Seven quantum particles joined as a network of 10 bonds: bounds from springs

Seven distinguishable particles of mass 1, except that number 7 has mass 10, move in the three-dimensional continuum at zero total momentum. They are bonded along 13, 14, 15, 16, 17, 23, 24, 25, 26, 27, and H = Σpᵢ²/2mᵢ + Σ_bonds v(r), with ħ = 1. Bound the ground-state energy E for v = √r and v = r.

Bounds are rounded outwards (lower ones down, upper ones up), and the constants in their formulas in the safe direction. Percentages come from the printed numbers.

If the kinetic energy is at least Σap², with each p conjugate to its bond, then E is at least the sum of the lowest levels e(a) of ap² + v. The naive split divides each particle's 1/2m equally among its bonds. Any springs kr²/2 on the bonds give a split that wastes nothing: if their ground state has ⟨r²⟩ = (3/2)D on a bond, then a = kD²/2 and p = Σₗ⟨rₗ·r⟩pₗ/⟨r²⟩ (optimized Hall–Post). In the tables D, a and e are rounded down in turn, and sums count each bond of a row. For k = 1 the normal modes' z = ω² solve (z − 2)³(z − 5)(5z² − 36z + 16) = 0, and are 0.476, 2, 2, 2, 5, 6.72, so Σω = ΣD ≈ 9.76.
bonds | naive a | D | a
13, 14, 15, 16, 23, 24, 25, 26 | 1/10 + 1/4 = 7/20 | 1.05050 | 0.55177
17, 27 | 1/10 + 1/40 = 1/8 | 0.67881 | 0.23039

For v = √r, scaling gives e(a) ≥ 1.83339 a^(1/5). The best springs obey k ∝ 1/D^(3/4), solved by iteration (0.06 s) and rounded.
bond | naive e | e at k = 1 | tuned k | D | a | e
13 (×8) | 1.486 | 1.6278 | 0.66 | 1.27584 | 0.53716 | 1.6191
17 (×2) | 1.209 | 1.3669 | 1 | 0.72916 | 0.26583 | 1.4066
Summing over bonds gives E ≥ 14.306 (naive), 15.7562 (k = 1) and 15.7660 (tuned k). Parabolas α + 0.295 kr²/2 that touch v lie above it, so envelope theory gives Σα + (3/2)Σω ≤ 10.005 + 12.293 × √0.295, and E ≤ 16.682. A Gaussian with variances sD has ⟨H⟩ ≤ 3.0731/s + 12.765 s^(1/4), so E ≤ 15.837 at s = 0.97. Write it as exp(−ρ²/4s). Any function of this hyperradius ρ sees at most −0.68292∇² + 6.2628 √ρ in 18 dimensions, the operator that reproduces those terms, so E ≤ 15.822.
Thus 15.7660 ≤ E ≤ 15.822. Relative to the best upper bound, the three splits fall short by 9.6%, 0.42% and 0.35%, and the envelope misses by 5.4%. Tuning the springs closes 15% of the gap left at k = 1.

For v = r, scaling gives e(a) ≥ 2.3381 a^(1/3). The best springs obey k ∝ 1/√D, solved by iteration (0.06 s) and rounded.
bond | naive e | e at k = 1 | tuned k | D | a | e
13 (×8) | 1.647 | 1.91770 | 0.77 | 1.1876 | 0.5430 | 1.90749
17 (×2) | 1.169 | 1.43334 | 1 | 0.7101 | 0.2521 | 1.47702
Summing over bonds gives E ≥ 15.514 (naive), 18.20828 (k = 1) and 18.21396 (tuned k). Parabolas α + 0.963 kr²/2 that touch v lie above it, so envelope theory gives Σα + (3/2)Σω ≤ 6.433 + 13.105 × √0.963, and E ≤ 19.294. A Gaussian with variances sD has ⟨H⟩ ≤ 3.2761/s + 16.602 √s, so E ≤ 18.267 at s = 0.538. Functions of its hyperradius see at most −0.72803∇² + 3.9679 ρ in 18 dimensions, so E ≤ 18.256.
Thus 18.21396 ≤ E ≤ 18.256. Relative to the best upper bound, the three splits fall short by 15%, 0.26% and 0.23%, and the envelope misses by 5.7%. Tuning the springs closes 12% of the gap left at k = 1.